Young-diagram inequalities for the SU(4) ladder with alternating rungs

For each n ∈ ℤ, the sites aₙ, bₙ, cₙ and dₙ have four states (colours), P swaps two sites, and

H = Σₙ [4 [P(aₙ, cₙ) + P(bₙ, dₙ) + P(cₙ, aₙ₊₁) + P(dₙ, bₙ₊₁)] + 8 P(aₙ, bₙ) + 3 P(cₙ, dₙ)].

Bound the ground-state energy per cell, e, in exact rationals.

Bounds and percentage ranges are rounded outwards (lower ends down, upper ends up), but values after ≈ are rounded to the nearest. The gap and percentages come from the printed bounds.

Averaged over n, let x = ⟨P(aₙ, cₙ) + P(bₙ, dₙ) + P(cₙ, aₙ₊₁) + P(dₙ, bₙ₊₁)⟩/4, y = ⟨P(aₙ, bₙ)⟩ and z = ⟨P(cₙ, dₙ)⟩, so that e = 16x + 8y + 3z. A block here is two groups of sites, with one coupling inside each and one between them. The sum P(A) of all swaps in a group equals Σ(column − row) over the boxes of its Young diagram, which has at most four rows and is written by row lengths. The swaps across are P(A; B) = P(A ∪ B) − P(A) − P(B), and α⊗β → γ gives the diagrams of A, B and A ∪ B. A block's lowest level, averaged over its images under the lattice's symmetries, is a linear inequality on the means, and a linear program combines these.

Single bonds give x ≥ −1, y ≥ −1 and z ≥ −1, so e ≥ −16 − 8 − 3 = −27. Such blocks of three, four, five or six gain nothing in x, y and z alone.

Bring in the uncoupled p = ⟨P(aₙ, dₙ) + P(bₙ, cₙ) + P(cₙ, bₙ₊₁) + P(dₙ, aₙ₊₁)⟩/4, which must cancel in the end:
- 2P(b₁, c₁; a₁) − P(b₁, c₁) is least for [11]⊗[1] → [111], at 2(−3 + 1) − (−1) = −3, tied with [2]⊗[1] → [21], so 2x + 2y − p ≥ −3.
- 2P(b₁, c₁; d₁) − P(b₁, c₁) is least for [11]⊗[1] → [111], at 2(−3 + 1) − (−1) = −3, tied with [2]⊗[1] → [21], so 2x + 2z − p ≥ −3.
- P(a₁, b₁, a₂, b₂; c₁, d₁) is least for [211]⊗[2] → [2211], at −5 + 2 − 1 = −4, tied with [22]⊗[11] → [2211], [22]⊗[2] → [222] and [31]⊗[11] → [3111], so x + p ≥ −1.
Then e = (23/6)(2x + 2y − p) + (3/2)(2x + 2z − p) + (16/3)(x + p) + (1/3)y ≥ −23/2 − 9/2 − 16/3 − 1/3 = −65/3 ≈ −21.6667. An optimal point is x = −2/3, y = −1, z = −1, p = −1/3.

Bring in the uncoupled q = ⟨P(cₙ, cₙ₊₁) + P(dₙ, dₙ₊₁)⟩/2, which must cancel in the end:
- 3P(c₁, b₂, c₂; a₂) − P(c₁, b₂, c₂) is least for [111]⊗[1] → [1111], at 3(−6 + 3) − (−3) = −6, tied with [21]⊗[1] → [211] and [3]⊗[1] → [31], so 6x + 3y − 2p − q ≥ −6.
- P(d₁, a₂, b₂, c₂; c₁, d₂) is least for [211]⊗[2] → [2211], at −5 + 2 − 1 = −4, tied with [22]⊗[11] → [2211], [22]⊗[2] → [222] and [31]⊗[11] → [3111], so x + z + p + q ≥ −2.
Then e = 2(6x + 3y − 2p − q) + 2(x + z + p + q) + 2(x + p) + 2y + z ≥ −12 − 4 − 2 − 2 − 1 = −21. An optimal point is x = −5/8, y = −1, z = −1, p = −3/8, q = 0.

All two-group blocks of up to six among seven consecutive sites (ordered a₁, b₁, c₁, d₁, a₂, …), with 10 unknowns, stay at −21. The uncoupled p and q were picked with hindsight, by trying subsets of the means in this program's certificate.

From above, take products of antisymmetrized blocks. A swap is −1 inside one, and between blocks its mean is the chance of equal colours. Periods of 1, 2 and 3 cells were searched.
- Single sites, repeated every cell: give colour 1 to a₁, d₁ and colour 2 to b₁, c₁. Then x = 0, y = 0 and z = 0, so e ≤ 0.
- Pairs, repeated every cell: antisymmetrize a₁b₁ in colours {1, 2} and c₁d₁ in colours {3, 4}. Then x = 0, y = −1 and z = −1, so e ≤ −11.
- Up to four sites, repeated every cell: antisymmetrize a₁b₁c₁d₁ in a singlet. Then x = (−2×1 + 2×1/4)/4 = −3/8, y = −1 and z = −1, so e ≤ −17.

Numerically, weighted clusters of 8 sites certify e ≥ −19.664 (0.6 s for the best cluster tried), and a matrix-product state of bond dimension 32 certifies e ≤ −18.343 (9 s). The gap between the rational bounds −21 and −17 is 4.00, about 16% of the best upper bound's depth below the infinite-temperature energy of 6.75. By the numerical bounds, the rational lower bound's own error is 33 to 67% of that gap.

The matrix-product state has x = −0.5090, y = −0.9282, z = −0.9243, p = −0.2890 and q = 0.2529 (uncertified). Its excess over −21, which includes its own error, is the sum of each inequality's slack times its multiplier:

inequality | slack | multiplier | product
6x + 3y − 2p − q ≥ −6 | 0.4865 | 2 | 0.9730
x + z + p + q ≥ −2 | 0.5306 | 2 | 1.0612
x + p ≥ −1 | 0.2020 | 2 | 0.4040
y ≥ −1 | 0.0718 | 2 | 0.1436
z ≥ −1 | 0.0757 | 1 | 0.0757

These products, from the rounded means, add up to 2.6575.